Limits on short-range order in an alloy on the lattice of corner-sharing octahedra

The infinite lattice of corner-sharing octahedra consists of the integer points (x, y, z) with exactly one odd coordinate, with metric R² = x² + y² + z². A fraction θ of the sites hold solute atoms (n = 1), and the rest host atoms (n = 0). Each symmetry class of pairs has a mean P = ⟨nᵢnⱼ⟩ and a Warren–Cowley parameter α = (P − θ²)/(θ − θ²).

class | R² | example | pairs per site
1 | 2 | (1,0,0) to (0,1,0) | 4
2 | 4 | (0,1,0) to (2,1,0), ends share 2 class-1 neighbours | 2
3 | 6 | (2,1,0) to (0,0,1) | 8

Bound α₃ from both sides, over all arrangements with (θ, α₁, α₂) = (1/2, −0.3, 0.35), (1/2, −0.05, −0.1), (1/4, −0.05, −0.15), (1/4, −0.3, 0.15) or (1/6, −0.1, −0.2).

An inequality that holds in every state of a small cluster can be averaged over all the cluster's symmetry images. That makes it a linear constraint on the moments (θ, P₁, P₂, P₃) in any configuration, periodic or not. Below, a, b, c, … are the values on a cluster's sites, in order, and brackets give the classes of their pairs. Coexisting domains of periodic structures attain any weighted mean of their moments.

For (1/2, −0.3, 0.35), P = (1 + α)/4.
On the equilateral triangle a (1,0,0), b (0,1,0), c (0,0,1) [all pairs in class 1], the integer N = a+b+c has ⟨N⟩ = 3θ and ⟨N²⟩ = 3θ + 6P₁, so (N−1)(N−2) ≥ 0 gives L₁ = 1 − 3θ + 3P₁ ≥ 0.
P₁ = (3θ + L₁ − 1)/3 ≥ 1/6, so α₁ ≥ −1/3. Let I be solute atoms only where x ≡ 1 mod 2 (3-site cell, space group P4/mmm), with moments (1/3, 0, 1/3, 0). Let II be host atoms only where y ≡ 1 mod 2 (3-site cell, space group P4/mmm), with moments (2/3, 1/3, 2/3, 1/3). The mixture (1/2) I + (1/2) II attains it.
On (1,0,0), (0,1,0) [in class 1], L₂ = ⟨b(1−a)⟩ = θ − P₁ ≥ 0.
P₁ = θ − L₂ ≤ 1/2, so α₁ ≤ 1. Let III be the pure host, with moments (0, 0, 0, 0). Let IV be the pure solute, with moments (1, 1, 1, 1). The mixture (1/2) III + (1/2) IV attains it.

Now fix α₁ = −0.3, so that P₁ = 7/40.
On the right triangle a (1,0,0), b (0,1,0), c (2,1,0) [ab, ac in class 1; bc in 2], (a+b+c−1)(a+b+c−2) ≥ 0 gives L₃ = 1 − 3θ + 2P₁ + P₂ ≥ 0.
P₂ = 3θ + L₃ − 1 − 2P₁ ≥ 3/20, so α₂ ≥ −2/5. Let V be solute atoms only at (0,1,0), (0,3,0), (0,0,1), (1,0,2), (1,2,2), (0,0,3), with periods (2,2,0), (2,−2,0), (2,0,4) (12-site cell, space group Fmmm), with moments (1/2, 1/6, 1/6, 1/3). Let VI be solute atoms only where x + y + z ≡ 1 mod 4 (6-site cell, space group R-3m), with moments (1/2, 1/4, 0, 1/4). The mixture (9/10) V + (1/10) VI attains it.
On (0,1,0), (2,1,0) [in class 2], L₄ = ⟨b(1−a)⟩ = θ − P₂ ≥ 0.
P₂ = θ − L₄ ≤ 1/2, so α₂ ≤ 1. The mixture (21/40) I + (9/20) II + (1/40) IV attains it.

Now fix α₂ = 0.35, so that P₁ = 7/40 and P₂ = 27/80.
On (1,2,0), (0,0,1), (2,1,2) [all pairs in class 3], (a+b+c−1)(a+b+c−2) ≥ 0 gives L₅ = 1 − 3θ + 3P₃ ≥ 0.
P₃ = (3θ + L₅ − 1)/3 ≥ 1/6, so α₃ ≥ −1/3. Let VII be solute atoms only where z ≡ 0 mod 4 (6-site cell, space group P4/mmm), with moments (1/3, 1/6, 1/6, 0). Let VIII be solute atoms only at (1,0,0), (0,1,0), (0,1,2), with periods (2,2,0), (2,0,2), (0,2,2) (6-site cell, space group Fmmm), with moments (1/2, 1/6, 1/3, 1/6). Let IX be solute atoms only where 2x + 2y + z ≡ 0, 1, 4, 7 mod 8 (12-site cell, space group I4/mmm), with moments (1/2, 1/3, 1/6, 1/6). The mixture (3/80) VII + (73/80) VIII + (1/80) IX + (3/80) II attains it.
On (0,1,0), (2,1,0), (0,0,1) [ac in 1; ab in 2; bc in 3], (a−b+c)(a−b+c−1) ≥ 0 gives L₆ = θ + P₁ − P₂ − P₃ ≥ 0.
P₃ = θ + P₁ − P₂ − L₆ ≤ 27/80, so α₃ ≤ 7/20. Let X be solute atoms only where 2x + z ≡ 0 mod 4 (6-site cell, space group P4₂/mmc), with moments (1/3, 0, 1/6, 1/6). Let XI be solute atoms only where 2x + z ≡ 0, 3 mod 4 (6-site cell, space group P-4m2), with moments (1/2, 1/6, 1/3, 1/3). The mixture (3/40) X + (9/10) XI + (1/40) IV attains it. These bounds on α₃ span 34% of a lone pair's range, −1 to 1.

For (1/2, −0.05, −0.1), P = (1 + α)/4, so P₁ = 19/80 and P₂ = 9/40.
On a (1,0,0), b (2,1,0), c (0,0,1), d (0,2,1), e (2,1,2) [ab, ac in 1; be, cd in 2; ad, ae, bc, bd, ce, de in 3], N = a+b+c+d+e has ⟨N⟩ = 5θ and ⟨N²⟩ = 5θ + 4P₁ + 4P₂ + 12P₃, so (N−2)(N−3) ≥ 0 gives L₇ = 3 − 10θ + 2P₁ + 2P₂ + 6P₃ ≥ 0.
P₃ = (10θ + L₇ − 3 − 2P₁ − 2P₂)/6 ≥ 43/240, so α₃ ≥ −17/60. The mixture (1/2) VIII + (3/20) VI + (7/20) IX attains it.
On (1,2,0), (0,0,1), (2,0,1) [bc in 2; ab, ac in 3], (b+c−a)(b+c−a−1) ≥ 0 gives L₈ = θ + P₂ − 2P₃ ≥ 0.
P₃ = (θ + P₂ − L₈)/2 ≤ 29/80, so α₃ ≤ 9/20. The mixture (1/10) III + (3/4) V + (1/20) VI + (1/10) IV attains it. These bounds on α₃ span 37% of a lone pair's range, −1 to 1.

For (1/4, −0.05, −0.15), P = (1 + 3α)/16, so P₁ = 17/320 and P₂ = 11/320.
On a (0,1,0), b (2,1,0), c (1,2,0), d (0,0,1), e (2,0,1), f (1,2,2) [ac, ad, bc, be in 1; ab, cf, de in 2; ae, af, bd, bf, cd, ce, df, ef in 3], N = a+b+c+d+e+f has ⟨N⟩ = 6θ and ⟨N²⟩ = 6θ + 8P₁ + 6P₂ + 16P₃, so (N−1)(N−2) ≥ 0 gives L₉ = 1 − 6θ + 4P₁ + 3P₂ + 8P₃ ≥ 0.
P₃ = (6θ + L₉ − 1 − 4P₁ − 3P₂)/8 ≥ 59/2560, so α₃ ≥ −101/480. Let XII be solute atoms only at (1,0,0), with periods (2,2,0), (2,0,2), (0,2,2) (6-site cell, space group I4/mmm), with moments (1/6, 0, 0, 0). Let XIII be solute atoms only at (1,0,0), (3,0,0), (0,1,0), (0,3,0), (0,0,1), (0,0,3), with periods (4,0,0), (0,4,0), (0,0,4) (24-site cell, space group Pm-3m), with moments (1/4, 1/8, 0, 0). Let XIV be solute atoms only at (0,0,1), (1,0,2), with periods (2,2,0), (2,0,2), (0,2,2) (6-site cell, space group Imma), with moments (1/3, 1/12, 0, 1/12). The mixture (243/640) XII + (77/320) XIII + (33/320) I + (177/640) XIV attains it.
P₃ = (θ + P₂ − L₈)/2 ≤ 91/640, so α₃ ≤ 17/40. Let XV be solute atoms only at (2,1,0), (2,3,0), (0,0,1), (1,2,2), (3,2,2), (0,0,3), with periods (4,0,0), (0,4,0), (0,0,4) (24-site cell, space group Pm-3n), with moments (1/4, 0, 0, 1/8). The mixture (57/320) III + (57/80) XV + (3/40) VI + (11/320) IV attains it. These bounds on α₃ span 48% of a lone pair's range, −1/3 to 1.

For (1/4, −0.3, 0.15), P = (1 + 3α)/16, so P₁ = 1/160 and P₂ = 29/320.
On a (1,0,0), b (0,1,0), c (2,1,0), d (1,2,0), e (0,0,1), f (2,0,1) [ab, ac, ae, af, bd, be, cd, cf in 1; ad, bc, ef in 2; bf, ce, de, df in 3], N = a+b+c+d+e+f has ⟨N⟩ = 6θ and ⟨N²⟩ = 6θ + 16P₁ + 6P₂ + 8P₃, so (N−1)(N−2) ≥ 0 gives L₁₀ = 1 − 6θ + 8P₁ + 3P₂ + 4P₃ ≥ 0.
P₃ = (6θ + L₁₀ − 1 − 8P₁ − 3P₂)/4 ≥ 57/1280, so α₃ ≥ −23/240. The mixture (111/320) XII + (49/160) XV + (87/320) I + (3/40) XIV attains it.
On (2,1,0), (1,2,0), (0,0,1) [ab in 1; ac, bc in 3], (a+b−c)(a+b−c−1) ≥ 0 gives L₁₁ = θ + P₁ − 2P₃ ≥ 0.
P₃ = (θ + P₁ − L₁₁)/2 ≤ 41/320, so α₃ ≤ 7/20. The mixture (3/16) III + (3/10) XV + (81/160) X + (1/160) IV attains it. These bounds on α₃ span 33% of a lone pair's range, −1/3 to 1.

For (1/6, −0.1, −0.2), P = (1 + 5α)/36, so P₁ = 1/72 and P₂ = 0.
Trivially P₃ ≥ 0, so α₃ ≥ −1/5. The mixture (1/18) III + (5/6) XII + (1/9) XIII attains it.
P₃ = (θ + P₂ − L₈)/2 ≤ 1/12, so α₃ ≤ 2/5. The mixture (7/18) III + (5/9) XV + (1/18) VI attains it. These bounds on α₃ span 50% of a lone pair's range, −1/5 to 1.

The searches whose results were kept took 0.03 s, with candidate clusters and inequalities already listed.